Quantum Max Cut on a graph with 7 vertices and 15 edges

On 7 qubits, hᵢⱼ = (1 − SWAPᵢⱼ)/2 projects on a singlet. Bound the top eigenvalue λ of Σ hᵢⱼ over the 15 edges 1–2, 1–3, 1–6, 2–3, 2–4, 2–5, 3–4, 3–5, 3–7, 4–5, 4–6, 4–7, 5–6, 5–7, 6–7.

Bounds are rounded outwards (lower ones down, upper ones up). Percentages come from the printed bounds, and the share of λ that the matching achieves is rounded down.

Any state's score bounds λ from below. A maximum cut, {1,4,5,7} | {2,3,6}, misses 2–3, 4–5, 4–7, 5–7, and scores 11/2 as a product state. Singlets on the matching 2–5, 3–7, 4–6 leave 1/4 on the other edges, and score 3 + 12/4 = 6.

From above, a star of d edges has Σh ≤ (d+1)/2, so the positive parts of 2⟨h⟩ − 1 form a fractional matching. Its dual, yᵢ + yⱼ ≥ 1 with y = 1/2 on every vertex, gives λ ≤ (15 + 3.5)/2 = 9.25.

Squares of Hermitian operators are nonnegative, and expand by h² = h and {hᵢⱼ, hᵢₖ} = (hᵢⱼ + hᵢₖ − hⱼₖ)/2. Images are under (4 5).
  (8 − 3h₁₂ − 5h₁₃ − 4h₁₆)² = 64 − 25.5h₁₂ − 37.5h₁₃ − 32h₁₆ − 7.5h₂₃ − 6h₂₆ − 10h₃₆, weight 4
  (6 − 3(h₁₂ + h₂₄ + h₂₅) − 2h₂₃)² = 36 − 15(h₁₂ + h₂₄ + h₂₅) − 11h₂₃ − 3(h₁₃ + h₃₄ + h₃₅) − 4.5(h₁₄ + h₁₅ + h₄₅), weight 9
  (7 − 3(h₁₃ + h₂₃ + h₃₄ + h₃₅ + h₃₇))² = 49 − 15(h₁₃ + h₂₃ + h₃₄ + h₃₅ + h₃₇) − 4.5(h₁₂ + h₁₄ + h₁₅ + h₁₇ + h₂₄ + h₂₅ + h₂₇ + h₄₅ + h₄₇ + h₅₇), weight 6
  (7 − 3(h₂₄ + h₃₄ + h₄₆ + h₄₇) − 4h₄₅)² = 49 − 13.5(h₂₄ + h₃₄ + h₄₆ + h₄₇) − 16h₄₅ − 4.5(h₂₃ + h₂₆ + h₂₇ + h₃₆ + h₃₇ + h₆₇) − 6(h₂₅ + h₃₅ + h₅₆ + h₅₇), weight 5, 2 images
  (7 − 3(h₁₆ + h₄₆ + h₅₆ + h₆₇))² = 49 − 19.5(h₁₆ + h₄₆ + h₅₆ + h₆₇) − 4.5(h₁₄ + h₁₅ + h₁₇ + h₄₅ + h₄₇ + h₅₇), weight 7
  (2 − (h₃₇ + h₄₇ + h₅₇ + h₆₇))² = 4 − 1.5(h₃₇ + h₄₇ + h₅₇ + h₆₇) − 0.5(h₃₄ + h₃₅ + h₃₆ + h₄₅ + h₄₆ + h₅₆), weight 60
  (3 − 2(h₃₄ + h₃₇ + h₄₇))² = 9 − 6(h₃₄ + h₃₇ + h₄₇), weight 3, 2 images
The weighted sum is ≥ 0, with constant 4×64 + 9×36 + 6×49 + 2×5×49 + 7×49 + 60×4 + 2×3×9 = 2001. Dropping non-edges, each coefficient of −h should reach 264:
  1–2: 4×25.5 + 9×15 + 6×4.5 = 264
  1–3: 4×37.5 + 9×3 + 6×15 = 267
  1–6: 4×32 + 7×19.5 = 264.5
  2–3: 4×7.5 + 9×11 + 6×15 + 2×5×4.5 = 264
  2–4, 2–5: 9×15 + 6×4.5 + 5×13.5 + 5×6 = 259.5, short by 4.5 each
  3–4, 3–5: 9×3 + 6×15 + 5×13.5 + 5×6 + 60×0.5 + 3×6 = 262.5, short by 1.5 each
  3–7: 6×15 + 2×5×4.5 + 60×1.5 + 2×3×6 = 261, short by 3
  4–5: 9×4.5 + 6×4.5 + 2×5×16 + 7×4.5 + 60×0.5 = 289
  4–6, 5–6: 5×13.5 + 5×6 + 7×19.5 + 60×0.5 = 264
  4–7, 5–7: 6×4.5 + 5×13.5 + 5×6 + 7×4.5 + 60×1.5 + 3×6 = 264
  6–7: 2×5×4.5 + 7×19.5 + 60×1.5 = 271.5
Since h ≤ 1, λ ≤ (2001 + 15)/264 < 7.6364.

Diagonalization certifies 7.12405 ≤ λ ≤ 7.12406. Measured from the lower end, the stars are 30% off and these squares 7.2%. At level k of a hierarchy, a semidefinite program finds the best sum of squares of degree-k polynomials in Paulis or swaps:
  Pauli level 1 (16 moments): λ ≤ 9.4430, 33% off
  swap level 1 (81 moments): λ ≤ 7.2696, 2.0% off
  Pauli level 2 (81 moments): λ ≤ 7.2299, 1.5% off
  swap level 2 (141 moments, 0.6 s): λ ≤ 7.12406, <0.001% off

Uncertified ⟨h⟩ at swap level 1 (in brackets, the top eigenstate), for one edge of each symmetry class: 0.56 (0.55) on 1–2, 0.65 (0.66) on 1–3, 0.70 (0.66) on 1–6, 0.14 (0.09) on 2–3, 0.66 (0.67) on 2–4, 0.50 (0.59) on 3–4, 0.49 (0.48) on 3–7, 0.10 (0.00) on 4–5, 0.57 (0.65) on 4–6, 0.40 (0.24) on 4–7, 0.37 (0.37) on 6–7. The relaxation puts 7.758 on the 21 pairs within {1…7}, where a total spin ≥ 1/2 allows (7 − 1)(7 + 3)/8 = 7.5. That constraint alone gives 7.1282, closing 97% of the gap.

Total spin 7/2 scores 0. For each lower total spin S, the top eigenvalue, and its bound from swap level 1 with ⟨hS²⟩ = S(S+1)⟨h⟩ imposed:
  S = 5/2, irrep [6,1], dimension 7 − 1 = 6: x/2 ≈ 3.387, where x⁴ − 18x³ + 117x² − 326x + 329 = 0; bound 3.388
  S = 3/2, irrep [5,2], dimension 21 − 7 = 14: 5.763; bound 5.768
  S = 1/2, irrep [4,3], dimension 35 − 21 = 14: 7.124; bound 7.128
Only S = 1/2 has a bound reaching λ.

By the printed squares alone, the matching achieves 6/7.6364 ≥ 78.5% of λ.